Ground-state bootstrap of a chain of double wells

On the whole of ℝ³, with ħ = 1, H = ½(p_x² + p_y² + p_z²) + V and
  V = −(x² + y² + z²) + 0.5(x⁴ + y⁴ + z⁴) + 0.5[(x − y)² + (y − z)²].
Bound the ground energy E₀ on both sides.

Bounds, including derived ones, are rounded outwards (lower ones down, upper ones up). Widths and growth factors come from the printed numbers, and keep two significant digits.

Expanded, V = 0.5x⁴ + 0.5y⁴ + 0.5z⁴ − 0.5x² − xy − yz − 0.5z². The ground state is invariant under (x, y, z) → (−x, −y, −z) and (x, z) → (z, x). The partial derivatives of V are
  V_x = 2x³ − x − y
  V_y = 2y³ − x − z
  V_z = 2z³ − y − z
Stationarity, ⟨[H, O]⟩ = 0, gives
  O = xp_x: ⟨p_x²⟩ = 2⟨x⁴⟩ − ⟨x²⟩ − ⟨xy⟩
  O = yp_y: ⟨p_y²⟩ = 2⟨y⁴⟩ − ⟨xy⟩ − ⟨yz⟩
  O = xp_y − yp_x: −2⟨x³y⟩ + 2⟨xy³⟩ − ⟨x²⟩ + ⟨xy⟩ − ⟨xz⟩ + ⟨y²⟩ = 0
  O = yp_z − zp_y: −2⟨y³z⟩ + 2⟨yz³⟩ + ⟨xz⟩ − ⟨y²⟩ − ⟨yz⟩ + ⟨z²⟩ = 0
So E₀ = ⟨ε⟩, with ε = 1.5x⁴ + 1.5y⁴ + 1.5z⁴ − x² − 2xy − 2yz − z².

Every state has ⟨O†O⟩ ≥ 0, and the ground state also has ⟨O†[H, O]⟩ ≥ 0, as O cannot lower its energy. For O = ∂_x + W, with a polynomial W, these are ⟨P⟩ ≥ 0 and ⟨N⟩ ≥ 0, where
  P = xV_x + W² − W_x, N = ½V_xx − 2WV_x + 0.5|∇W|², and likewise in the other variables.

From below:
  O = ∂_x + 0.9x − 0.5y − 0.1z: P₁ = 2x⁴ − 0.19x² − 1.9xy − 0.18xz + 0.25y² + 0.1yz + 0.01z² − 0.9
  O = ∂_y − 0.5x + 1.2y − 0.5z: P₂ = 2y⁴ + 0.25x² − 2.2xy + 0.5xz + 1.44y² − 2.2yz + 0.25z² − 1.2
  O = ∂_z − 0.1x − 0.5y + 0.9z: P₃ = 2z⁴ + 0.01x² + 0.1xy − 0.18xz + 0.25y² − 1.9yz − 0.19z² − 0.9
  ε − 0.5P₁ − 0.5P₂ − 0.5P₃ = 0.5x⁴ + 0.5y⁴ + 0.5z⁴ − 1.035x² − 0.07xz − 0.97y² − 1.035z² + 1.5
This equals −0.16 + Σ vᵀGv, where the positive pivots of G's Gaussian elimination show that it is a sum of squares:
  v = (z², y², x², 1), G = [0.5, 0, 0, −0.5375; 0, 0.5, 0, −0.485; 0, 0, 0.5, −0.5375; −0.5375, −0.485, −0.5375, 1.66], pivots ≈ 0.50, 0.50, 0.50, 0.034
  v = (z, x), G = [0.04, −0.035; −0.035, 0.04], pivots ≈ 0.040, 0.0094
Hence E₀ ≥ −0.16.

From above:
  O = ∂_x + 2.2x − 0.2y − 0.1z: N₄ = −8.8x⁴ + 0.8x³y + 0.4x³z + 7.4x² + 4xy − 0.2xz − 0.4y² − 0.2yz + 1.945
  O = ∂_y − 0.2x + 2.1y − 0.2z: N₅ = 0.8xy³ − 8.4y⁴ + 0.8y³z − 0.4x² + 4.2xy − 0.8xz + 3y² + 4.2yz − 0.4z² + 2.245
  O = ∂_z − 0.1x − 0.2y + 2.2z: N₆ = 0.4xz³ + 0.8yz³ − 8.8z⁴ − 0.2xy − 0.2xz − 0.4y² + 4yz + 7.4z² + 1.945
  −ε − 0.2N₄ − 0.23N₅ − 0.2N₆ = 0.26x⁴ − 0.16x³y − 0.08x³z − 0.184xy³ − 0.08xz³ + 0.432y⁴ − 0.184y³z − 0.16yz³ + 0.26z⁴ − 0.388x² + 0.274xy + 0.264xz − 0.53y² + 0.274yz − 0.388z² − 1.29435
This equals −1.92 + vᵀGv:
  v = (z², yz, y², xz, xy, x², 1), G = [0.26, −0.08, −0.036, −0.04, −0.0085, −0.0259, −0.194; −0.08, 0.072, −0.092, 0.0085, 0.0436, −0.0085, 0.137; −0.036, −0.092, 0.432, −0.0436, −0.092, −0.036, −0.265; −0.04, 0.0085, −0.0436, 0.0518, 0.0085, −0.04, 0.132; −0.0085, 0.0436, −0.092, 0.0085, 0.072, −0.08, 0.137; −0.0259, −0.0085, −0.036, −0.04, −0.08, 0.26, −0.194; −0.194, 0.137, −0.265, 0.132, 0.137, −0.194, 0.62565], pivots ≈ 0.26, 0.047, 0.20, 0.029, 0.033, 0.0052, 0.027
Hence E₀ ≤ 1.92.

Give weight 1 to x, y and z and weight 2 to each momentum. Both conditions, for all O up to a total weight, and stationarity, for products of two such O, form a semidefinite program in the moments. Its least and greatest ⟨H⟩ bound E₀, and its duals are checked exactly. The width between the bounds is relative to the zero-point energy, E₀ − min V ≈ 2.53.

constraints | free moments | lower | upper | width | seconds
⟨V⟩ with position moments only | 13 | −1.5001 | none | — | 0.04
weight 2, without ⟨O†[H, O]⟩ ≥ 0 | 12 | −0.08 | none | — | 0.04
weight 2 (13 operators) | 12 | −0.08 | 1.84 | 0.76 | 0.08
weight 3 (32 operators) | 32 | 1.004 | 1.26 | 0.10 | 0.2
weight 4 (71 operators) | 65 | 1.02792 | 1.051 | 0.0091 | 1
weight 5 (140 operators) | 129 | 1.0282297 | 1.028328 | 3.9×10⁻⁵ | 10
weight 6 (259 operators) | 225 | 1.02823235 | 1.02823295 | 2.4×10⁻⁷ | 100

Trial states give E₀ ≤ 1.19 (Hartree product) and E₀ ≤ 1.02823244 (24 oscillator states a variable). The bootstrap's upper bound passes the first at weight 4.

With constraints left out at weight 4, each bound's distance from the opposite end of the best interval, [1.02823235, 1.02823244], grows by the factor in brackets:

restriction | lower | upper
momenta appear in no product | 0.993 (×110) | 1.72 (×30)
no product of two momenta | 1.0260 (×7.1) | 1.059 (×1.4)
no O above weight 2 mixes variables | 1.0246 (×12) | 1.099 (×3.1)
no O above weight 2 mixes three variables | 1.02789 (×1.1) | 1.052 (×1.0)
no O of weight 4 acts on x or z | 1.009 (×62) | 1.22 (×8.4)

The same constraints bound other means. The further columns are uncertified.

mean of | certified at weight 4 | a loose optimum at weight 2, without ⟨O†[H, O]⟩ ≥ 0 | Hartree product state
x² | [0.516, 0.533] | 1.041 | 0.45
y² | [0.467, 0.487] | 0.99 | 0.36
xy | [0.184, 0.207] | 0.68 | 0 within 10⁻⁴
xz | [0.102, 0.128] | 0.56 | 0 within 10⁻⁴
x⁴ | [0.658, 0.688] | 1.083 | 0.52
p_x² | [0.614, 0.637] | 0.45 | 0.59

The loose optimum has ⟨x⁴⟩/⟨x²⟩² = 1.00, as if |x| took a single value, while the true ratio is in [2.31, 2.59]. The variance of y is at least 0.467, so the dipole sum rule makes its polarizability at least 4 × 0.467² ≥ 0.872. The harmonic approximation min V + ½Σω, with min V ≈ −1.5 and ω ≈ 2, 2.24, 2.65, gives 1.945, which is provably too high.